Building the Kantorovich potential of three atoms on 6 sites of a square lattice

A finite lattice model has three atoms, at most one per site. The sites are A (0,0), B (1,0), C (0,1), D (1,1), E (2,1), F (1,2):

  A B
  C D E
    F

The soft-core pair energy 100/(1 + r⁶/8) is rounded to w = 89, 50, 11, 6 at squared distances r² = 1, 2, 4, 5. The mean occupations are ρ = A 0.15, B 0.25, C 0.25, D 0.5, E 0.9, F 0.95. A plan is a mixture of configurations (lists of occupied sites) with these means, and V is the least mean repulsion of any plan. No quantum state with these occupations has less.

The pair energies are
   B  C  D  E  F
A 89 89 50  6  6
B    50 89 50 11
C       89 11 50
D          89 89
E             50

Given any potential u on the sites, call a configuration's repulsion minus its sum of u its net energy. If c is the lowest of the 20 net energies, averaging gives V ≥ c + Σ u_i ρ_i. Start from the potential of ρ less the one unit of charge nearest the site (its own first), rounded: u = A 19, B 63, C 65, D 172, E 99, F 101. The lowest is AEF, with c = 62 − 19 − 99 − 101 = −157, so V ≥ −157 + 305.9 = 148.9.

If every lowest configuration has at most k atoms in a set S, but ρ(S) > k, raising u on S by δ gains δ(ρ(S) − k), until a fuller configuration ties. Each step scans many sets for an S with a large gain. It lists the configurations that are lowest, then one that ties with them soonest and its present net energy.
1. S = D has ρ = 0.5 but gets none from AEF. ADF has 1 there, at 145 − 19 − 172 − 101 = −147, so δ = 10. Now u = (19, 63, 65, 182, 99, 101), c = −157, V ≥ 153.9.
2. S = DEF has ρ = 2.35 but gets 2 from ADF, AEF, BDF, CDE. DEF has 3 there, at 228 − 182 − 99 − 101 = −154, so δ = 3. Now u = (19, 63, 65, 185, 102, 104), c = −163, V ≥ 154.95.
3. S = BCEF has ρ = 2.35 but gets at most 2 from ADF, AEF, BDF, CDE, DEF. CEF has 3 there, at 111 − 65 − 102 − 104 = −160, so δ = 3. Now u = (19, 66, 68, 185, 105, 107), c = −169, V ≥ 156.
4. S = BE has ρ = 1.15 but gets 1 from AEF, BDF, CDE, CEF, DEF. BEF has 2 there, at 111 − 66 − 105 − 107 = −167, so δ = 2. Now u = (19, 68, 68, 185, 107, 107), c = −171, V ≥ 156.3.

The lowest configurations can now be mixed into ρ, and such a plan attains the bound:
probability | configuration | repulsion | sum of u
0.35 | DEF | 89 + 89 + 50 = 228 | 399
0.2 | CEF | 11 + 50 + 50 = 111 | 282
0.15 | AEF | 6 + 6 + 50 = 62 | 233
0.15 | BEF | 50 + 11 + 50 = 111 | 282
0.1 | BDF | 89 + 11 + 89 = 189 | 360
0.05 | CDE | 89 + 11 + 89 = 189 | 360
Hence V = 0.35·228 + 0.2·111 + 0.15·62 + 0.15·111 + 0.1·189 + 0.05·189 = 156.3, which is 34.45 below the mean field, Σ_{i<j} w_ij ρ_i ρ_j ≈ 190.75. Relative to that 34.45, the gap was 21% initially, 7.0% after step 1, 3.9% after step 2 and 0.87% after step 3.

An error in the potential leaves the bound valid, at this price:
change | a lowest configuration | change in c | change in Σ u_i ρ_i | loss
u_F + 5 | AEF | −5 | 4.75 | 0.25
u_F − 5 | CDE | 0 | −4.75 | 4.75
u_E + 5 | AEF | −5 | 4.5 | 0.5
u_E − 5 | BDF | 0 | −4.5 | 4.5
u_D + 5 | BDF | −5 | 2.5 | 2.5
u_D − 5 | AEF | 0 | −2.5 | 2.5
u_B + 5 | BDF | −5 | 1.25 | 3.75
u_B − 5 | AEF | 0 | −1.25 | 1.25